The Neumann gap of a polyomino of 26 squares

· · · A · · B C
· · D E · F G ·
· · · H I J K L
· · M N O P · Q
R S T · · · · U
V · W X Y · · ·
Z · · · · · · ·

With ∂ψ/∂n = 0 on the boundary of these 26 unit squares, the continuum −∇² has λ₁ = 0. Bound λ₂. How good are the upper bounds from its area and moments?

Bounds are rounded outwards (lower ones down, upper ones up). Widths and ratios come from the printed bounds.

Let m be the mean of ψ on a square. Over adjacent pairs, Σ(m − m′)² ≤ ∫|∇ψ|², and the variance within the squares is at most ∫|∇ψ|²/π². Adding the variances between and within them gives 1/λ₂ ≤ 1/a + 1/π², where a is the gap of the squares' graph Laplacian.

Dropping GK, NO and OP leaves a tree. Join every pair of squares by its path. By Cauchy–Schwarz, 26/a is at most the largest total length of the paths through one link.

link | smaller side | sizes | each side's summed distances to it | total length
HI | BCFGIJKLOPQU | 12, 14 | 32, 48 | 12×14 + 14×32 + 12×48 = 1192
HN | MNRSTVWXYZ | 10, 16 | 33, 49 | 10×16 + 16×33 + 10×49 = 1178
MN | MRSTVWXYZ | 9, 17 | 24, 65 | 9×17 + 17×24 + 9×65 = 1146
IJ | BCFGJKLPQU | 10, 16 | 21, 63 | 10×16 + 16×21 + 10×63 = 1126
MT | RSTVWXYZ | 8, 18 | 16, 82 | 8×18 + 18×16 + 8×82 = 1088
ST | RSVZ | 4, 22 | 6, 106 | 4×22 + 22×6 + 4×106 = 644
FJ | BCFG | 4, 22 | 6, 90 | 4×22 + 22×6 + 4×90 = 580
JK | KLQU | 4, 22 | 6, 90 | 4×22 + 22×6 + 4×90 = 580
RS | RVZ | 3, 23 | 3, 128 | 3×23 + 23×3 + 3×128 = 522
FG | BCG | 3, 23 | 3, 112 | 3×23 + 23×3 + 3×112 = 474
KL | LQU | 3, 23 | 3, 112 | 3×23 + 23×3 + 3×112 = 474
TW | WXY | 3, 23 | 3, 110 | 3×23 + 23×3 + 3×110 = 468
EH | ADE | 3, 23 | 2, 87 | 3×23 + 23×2 + 3×87 = 376
RV | VZ | 2, 24 | 1, 151 | 2×24 + 24×1 + 2×151 = 374
BG | BC | 2, 24 | 1, 135 | 2×24 + 24×1 + 2×135 = 342
LQ | QU | 2, 24 | 1, 135 | 2×24 + 24×1 + 2×135 = 342
WX | XY | 2, 24 | 1, 133 | 2×24 + 24×1 + 2×133 = 338
VZ | Z | 1, 25 | 0, 175 | 25 + 175 = 200
BC | C | 1, 25 | 0, 159 | 25 + 159 = 184
QU | U | 1, 25 | 0, 159 | 25 + 159 = 184
XY | Y | 1, 25 | 0, 157 | 25 + 157 = 182
AE | A | 1, 25 | 0, 111 | 25 + 111 = 136
DE | D | 1, 25 | 0, 111 | 25 + 111 = 136
JP | P | 1, 25 | 0, 99 | 25 + 99 = 124
IO | O | 1, 25 | 0, 93 | 25 + 93 = 118

So a ≥ 13/596 and λ₂ ≥ 0.0217. The full Laplacian has the diagonal (1, 2, 1, 1, 3, 2, 3, 3, 3, 4, 3, 2, 2, 3, 3, 2, 2, 2, 2, 3, 1, 2, 2, 2, 1, 1). With 0.0458 taken off it, the pivots are 0.954, 1.95, 0.442, 0.954, 0.858, 1.95, 1.34, 1.79, 2.40, 2.83, 1.53, 1.30, 1.95, 1.72, 1.47, 0.117, −0.083, 1.95, 1.44, 21.8, 1.05, 1.19, 1.35, 1.22, 0.132, 6.1×10⁻⁵. Only Q's is negative, so a > 0.0458 and λ₂ ≥ 0.0455. From above, try a bilinear ψ with these corner values:

  ·   ·   ·  −3  −3   · −15 −16 −16
  ·   ·  −3  −3  −3 −12 −14 −15 −16
  ·   ·  −3  −2  −3  −9 −13 −15 −16
  ·   ·   8   3  −2  −7 −11 −16 −17
 21  19  13   8  −1  −6  −8 −19 −18
 22  20  16  16  19  20   · −19 −19
 23  23  17  18  19  20   ·   ·   ·
 24  24   ·   ·   ·   ·   ·   ·   ·

Summed from A to Z, ∫|∇ψ|² = (0 + 12 + 4 + 4 + 4 + 82 + 16 + 124 + 196 + 120 + 84 + 12 + 300 + 364 + 156 + 82 + 28 + 30 + 178 + 244 + 4 + 34 + 16 + 34 + 6 + 6)/6 = 1070/3, ∫ψ² = (324 + 8106 + 8932 + 274 + 274 + 5224 + 7318 + 94 + 1090 + 3660 + 6846 + 9222 + 2454 + 322 + 654 + 2344 + 11038 + 15144 + 10492 + 6436 + 12658 + 17440 + 10108 + 11680 + 13692 + 19884)/36 = 92855/18 and ∫ψ = 3/4. Without its mean, ψ gives λ₂ ≤ 0.0692. On triangles of diameter h, Crouzeix–Raviart elements with Liu's correction, and conforming linear ones, give these lower and upper bounds:

h | edges | lower | upper | width/upper | time
1 | 180 | 0.0525 | 0.0698 | 25% | 10 ms
1/2 | 672 | 0.0567 | 0.0637 | 11% | 20 ms
1/4 | 2592 | 0.0586 | 0.0614 | 4.6% | 60 ms
1/8 | 10176 | 0.0593 | 0.0605 | 2.0% | 0.4 s (also bounding λ₃ to λ₆)

From the picture's lower left corner, the centroid is (55/13, 49/13), the variances of x and y are 2521/507 and 1507/507, and their covariance is 1323/676. So 3x + 2y, less its mean, gives λ₂ ≤ 0.163, which is 2.7 times the table's 0.0605. The disc of equal area (Szegő–Weinberger) gives 1.8412²π/26 ≤ 0.410, or 6.8 times.